Weighted cluster bounds for the Hubbard model on the square lattice with flux π at n = 1/4

Spin-½ electrons move on an infinite two-dimensional lattice with sites A and B in each cell. Each cell's bonds, with the far end's cell offset in brackets, are of two types:
  α: A–B, B–A(1,0), with t = 1
  β: A–A(0,1), with t = 1; B–B(0,1), with t = −1
Each site has four bonds.

  H = −Σ_bonds t T_ij + Σ_sites U d_i,

with T_ij = Σ_σ (c†_iσ c_jσ + h.c.), n_i = n_i↑ + n_i↓ and d_i = n_i↑ n_i↓. Here U = 10. There are n = 1/4 electrons per site, or 1/2 per cell, and e is the ground-state energy per site. How well do clusters of 2 to 8 sites, and stars, bound e from below?

Bounds are rounded outwards (lower ones down, upper ones up), and levels are rounded down unless marked “about”; a tiny safety margin can shift even round values. Unless stated otherwise, gaps and percentages come from the printed numbers.

Single bonds. Sharing each site's terms equally among its bonds writes H − μ Σ n_i, with μ = −4, as a sum of two-site operators h.
  α, 2 per cell: h = −T_12 + 2.5(d_1 + d_2) + (n_1 + n_2). Its covalent and even ionic singlets form [[2, −2], [−2, 4.5]]. With N = 0 to 4 electrons the lowest levels are 0, 0, 3.25 − 0.25√89 ≥ 0.8915, 4.5 and 9.
  β, 2 per cell: the same h as α.
A cell has ⟨Σ n_i⟩ = 0.5, so e ≥ [2 × (0) + 2 × (0) − 4 × 0.5]/2 = −1.0000.

Stars. Give each site its own terms, with μ = −2, and half of each of its bonds. Its neighbours then enter through a single orbital 2, with hopping ½√(Σt²).
  Σt² = 4 × 1², so h = −T_12 + 10 d_1 + 2 n_1, with lowest levels 0, 1 − √2 ≥ −0.4143, −0.7616, 8 − √37 ≥ 1.9172 and 14 for N = 0 to 4.
So e ≥ [2 × (−0.7616) − 2 × 0.5]/2 = −1.2616.

Upper bounds come from trial states. Uncorrelated sites, filled at random so as to minimize just the on-site terms, have energy 0. A Hartree–Fock state (local spins up to 0.12, a net spin of 0.12 per site) gives e ≤ −0.5895. Separate strips holding 7/8 of the bonds, in matrix-product states of bond dimension 50, give e ≤ −0.5576. A gap is the distance from a lower bound to −0.5895, relative to the energy 0.5895 gained over the uncorrelated sites.

Anderson's clusters. Averaging a ground state over the lattice's symmetries keeps its energy and gives equivalent terms equal means. All sites are equivalent. Symmetries may change signs of c, so within a type a hopping on a bond of opposite t counts with a minus sign. So if a cluster operator h has the same total coefficient, for each type of term, as one cell of H − μ Σ n_i, then 2e − 0.5μ = ⟨h⟩, which is at least the lowest level λ of h over all sectors of particle number and Sᶻ. Each bound has its own best μ, and a cluster's means refer to a mixture of the lowest states of h with the right density. The table gives the lower bound on e when each total is shared equally, and when the shares are optimized. Sites are named by position, so B10 is site B of cell (1,0).
row | sites | shape | bonds | largest sector | equal weights | optimized | gap | seconds
(a) | A00 B00 A01 | path | 1α 1β | 9 | −1.0607 | −1.0001 | 70% | <0.1
(b) | A00 B00 A01 B01 | 4-ring | 2α 2β | 36 | −0.7072 | −0.7072 | 20% | <0.1
(c) | A00 B00 B01 A10 | star | 2α 1β | 36 | −1.2248 | −1.0001 | 70% | <0.1
(d) | A00 B00 A01 B01 A02 | 4-ring, one dangling site | 2α 3β | 100 | −0.8375 | −0.7072 | 20% | <0.1
(e) | B00 A01 B01 B02 A11 | star | 2α 2β | 100 | −1.1546 | −0.9515 | 61% | <0.1
(f) | A00 B00 A01 B01 A02 B02 | two 4-rings | 3α 4β | 400 | −0.7289 | −0.7072 | 20% | 0.2
(g) | A00 B00 A01 B01 B02 A11 | 4-ring, two dangling sites | 3α 3β | 400 | −0.9024 | −0.7072 | 20% | 0.2
(h) | A00 B00 A01 B01 A02 B02 A11 | two 4-rings, one dangling site | 4α 4β | 1225 | −0.8248 | −0.7072 | 20% | 0.6
(i) | A00 B00 A01 B01 A02 B02 A10 A11 | three 4-rings | 5α 5β | 4900 | −0.7696 | −0.6985 | 18% | 25
(j) | B00 A01 B01 A02 B02 B03 A11 A12 | two 4-rings, two dangling sites | 4α 5β | 4900 | −0.9030 | −0.7072 | 20% | 4
With equal weights (c), (d), (e), (f), (g), (h), (i) and (j) each lose to some smaller cluster.

Number the sites as listed, from 1. Row (d) has bonds α 12 34, β 13 24 35. In its certificate, at μ = −2.83, h is the sum over rows of the coefficient times the average of the operators.
operators | equal share | mean at equal shares (uncertified) | optimized coefficient, rounded
T_ij on α bonds, total −2:
  T_12 | 1/2 | 0.21 | −1
  T_34 | 1/2 | 0.73 | −1
T_ij on β bonds, total −2:
  T_13 | 1/3 | 0.49 | −1
  −T_24 | 1/3 | 0.14 | −1
  T_35 | 1/3 | 0.49 | 0
d_i, total 20:
  d_1 | 1/5 | 0.00 | 4
  d_2 | 1/5 | 0.00 | 4
  d_3 | 1/5 | 0.00 | 4
  d_4 | 1/5 | 0.00 | 4
  d_5 | 1/5 | 0.00 | 4
n_i, total 5.66:
  n_1 | 1/5 | 0.20 | 1.42
  n_2 | 1/5 | 0.13 | 1.41
  n_3 | 1/5 | 0.50 | 1.42
  n_4 | 1/5 | 0.30 | 1.41
  n_5 | 1/5 | 0.12 | 0
With 0, 1, 2, … electrons the lowest levels are about 0.000, −0.003, −0.003, 0.002, 1.25, 2.94, 6.94, 12.08, 17.66, 24.49, 31.32. The proved minimum gives e ≥ [−0.0028 − 2.83 × 0.5]/2 = −0.7089. A separate certificate, not shown, has less rounded coefficients, and its own minimum over all particle numbers gives −0.7072. Equal weights let ⟨T_34⟩ exceed ⟨T_12⟩ by 0.52, and the optimum brings both to about 0.35.

Reweighting (d) gains 0.1303, or 53% of its gap at equal weights. By the unrounded bounds of separate runs, reweighting only n_i gives 54% of that gain, only T_ij gives 22% and only d_i gives under 1%. Reweighting all but n_i gives 22%, all but T_ij gives 54% and all but d_i gives over 99%.

The gap 0.1177 of (d) splits among the terms of H by the difference of their uncertified means (each T as on the first bond of its type):
term | coefficient per site | mean in the bound | in the best trial state | part of the gap
T_ij on α bonds | −1 | 0.354 | 0.295 | 0.059
T_ij on β bonds | −1 | 0.354 | 0.295 | 0.059
d_i | 10 | 0.000 | 0.000 | 0.000

Result: −0.6985 ≤ e ≤ −0.5895, a gap of 18%. The lower bound comes from row (i), by a separate certificate that is not shown.